Lowest level of a polyomino of 15 squares with repulsive walls

· · A · · ·
· · B · · ·
· C D E F G
H I J K · ·
L M N O · ·

In the union of these 15 unit squares, a particle has the energy ∫|∇ψ|² + ∮αψ², so that ∂ψ/∂n + αψ = 0 on the boundary. Here α = 2 on every wall. Bound the lowest eigenvalue λ, in the continuum. Where is the coarse lower bound's slack?

Bounds are rounded outwards (lower ones down, upper ones up). Gaps come from the printed bounds.

A constant ψ gives λ ≤ (2×22)/15 = 44/15. Along a straight run of squares, the energy per unit probability is at least the lowest level of an interval with the same length and end coefficients.

direction | runs | length | α at the ends | level ≥
along x | A, B | 1 | 2, 2 | 2.9606
along x | CDEFG | 5 | 2, 2 | 0.2761
along x | HIJK, LMNO | 4 | 2, 2 | 0.3997
along y | ABDJN | 5 | 2, 2 | 0.2761
along y | CIM, EKO | 3 | 2, 2 | 0.6319
along y | F, G | 1 | 2, 2 | 2.9606
along y | HL | 2 | 2, 2 | 1.1596

No square's two runs are cheaper than D's, so slicing gives λ ≥ 0.5522.

From above, try a piecewise bilinear ψ with these corner values:

 ·  ·  0  0  ·  ·  ·
 ·  ·  1  1  ·  ·  ·
 ·  3  7  7  3  1  0
 2  9 18 17  6  0  0
 5 14 19 17  7  ·  ·
 2  6  8  7  3  ·  ·

Summed over A to O, ∫|∇ψ|² = (6 + 216 + 712 + 664 + 640 + 118 + 4 + 484 + 364 + 16 + 664 + 460 + 624 + 676 + 624)/6 = 3136/3 and ∫ψ² = (12 + 684 + 3430 + 5734 + 2758 + 280 + 4 + 2266 + 8278 + 11350 + 5302 + 1864 + 5280 + 6190 + 2904)/36 = 14084/9. The integral of ψ² is 1276/3 where α = 2. So λ ≤ 4266/3521 ≤ 1.212.

Hersch's method gives each shared edge its own number p, and adds p∫ψ² over that edge to the energy on one side and −p∫ψ² on the other, which changes nothing in total. Each square then separates into intervals with these Robin coefficients at their ends (α at walls), and λ is at least the lowest square's level. The table gives each interval's two coefficients and its ground state, with rounded constants and coordinates measured within the square, and adds up the exact levels, each rounded down.

square | x ends: ground state | y ends: ground state | level ≥
A | (2, 2): cos(1.72x − 0.86) | (−1.396, 2): sinh(1.36(1−y) + 0.83) | 2.9606 − 1.8540 = 1.1066
B | (2, 2): cos(1.72x − 0.86) | (−1.363, 1.396): sinh(1.36(1−y) + 2.2) | 2.9606 − 1.8516 = 1.1090
C | (2, −0.275): sin(0.856x + 0.40) | (−0.476, 2): sin(0.613(1−y) + 0.30) | 0.7320 + 0.3760 = 1.1080
D | (0.275, 0.414): cos(0.805x − 0.33) | (−0.312, 1.363): sin(0.678(1−y) + 0.46) | 0.6473 + 0.4595 = 1.1068
E | (−0.414, 1.363): sin(0.539(1−x) + 0.38) | (−0.224, 2): sin(0.903(1−y) + 0.42) | 0.2908 + 0.8162 = 1.1070
F | (−1.363, 1.396): sinh(1.36(1−x) + 2.2) | (2, 2): cos(1.72y − 0.86) | −1.8516 + 2.9606 = 1.1090
G | (−1.396, 2): sinh(1.36(1−x) + 0.83) | (2, 2): cos(1.72y − 0.86) | −1.8540 + 2.9606 = 1.1066
H | (2, −0.811): sinh(0.558x + 0.29) | (0.189, 2): sin(1.19(1−y) + 0.54) | −0.3119 + 1.4185 = 1.1066
I | (0.811, −0.158): cos(0.655x − 0.89) | (0.254, 0.476): cos(0.823y − 0.30) | 0.4287 + 0.6779 = 1.1066
J | (0.158, 0.374): cos(0.707x − 0.22) | (0.328, 0.312): cos(0.779y − 0.40) | 0.4994 + 0.6072 = 1.1066
K | (−0.374, 2): sin(0.749(1−x) + 0.36) | (0.352, 0.224): cos(0.739y − 0.44) | 0.5615 + 0.5459 = 1.1074
L | (2, −0.55): sin(0.484x + 0.24) | (2, −0.189): sin(0.934y + 0.44) | 0.2347 + 0.8727 = 1.1074
M | (0.55, −0.101): cos(0.584x − 0.76) | (2, −0.254): sin(0.876y + 0.41) | 0.3411 + 0.7669 = 1.1080
N | (0.101, 0.404): cos(0.682x − 0.15) | (2, −0.328): sin(0.801y + 0.38) | 0.4649 + 0.6419 = 1.1068
O | (−0.404, 2): sin(0.713(1−x) + 0.34) | (2, −0.352): sin(0.775y + 0.37) | 0.5080 + 0.6002 = 1.1082

Hence λ ≥ 1.1066, set by A, G, H, I and J. Subdividing tightens this. Each row below uses the optimal p on its grid for the lower bound, and Rayleigh–Ritz with piecewise biquadratic functions for the upper one. Graded parts grow as 1:3:5:… from both ends.

parts per side | numbers p | functions | lower | upper | gap/upper | time
1 | 19 | 83 | 1.1072 | 1.1180 | 0.97% | 7 ms
2 equal | 98 | 285 | 1.1120 | 1.1165 | 0.40% | 20 ms
4 graded | 436 | 1049 | 1.1147 | 1.1161 | 0.13% | 50 ms
8 graded | 1832 | 4017 | 1.11564 | 1.11597 | 0.030% | 0.2 s
16 graded | 7504 | 15713 | 1.115878 | 1.115963 | 0.0076% | 0.8 s

With undivided squares, the best p makes all 15 levels equal, and their Lagrange multipliers act as probabilities. On the best trial state the 15 inequalities have a total slack of 1.115963 − 1.1072 ≈ 0.0088. The shares, uncertified, are:

square | multiplier | trial probability | slack
J | 19.9% | 20.2% | 1.3%
I | 14.9% | 14.8% | 28.3%
D | 11.2% | 11.1% | 10.5%
N | 10.3% | 10.6% | 0.2%
K | 9.3% | 9.3% | 1.3%
M | 8.8% | 8.8% | 1.3%
C | 6.4% | 6.4% | 10.3%
E | 5.5% | 5.4% | 9.5%
O | 4.6% | 4.7% | <0.1%
H | 3.7% | 3.7% | 13.9%
L | 3.1% | 2.9% | 0.6%
B | 1.5% | 1.4% | 7.3%
F | 0.7% | 0.6% | 15.5%
the other two together | 0.1% | 0.1% | <0.1%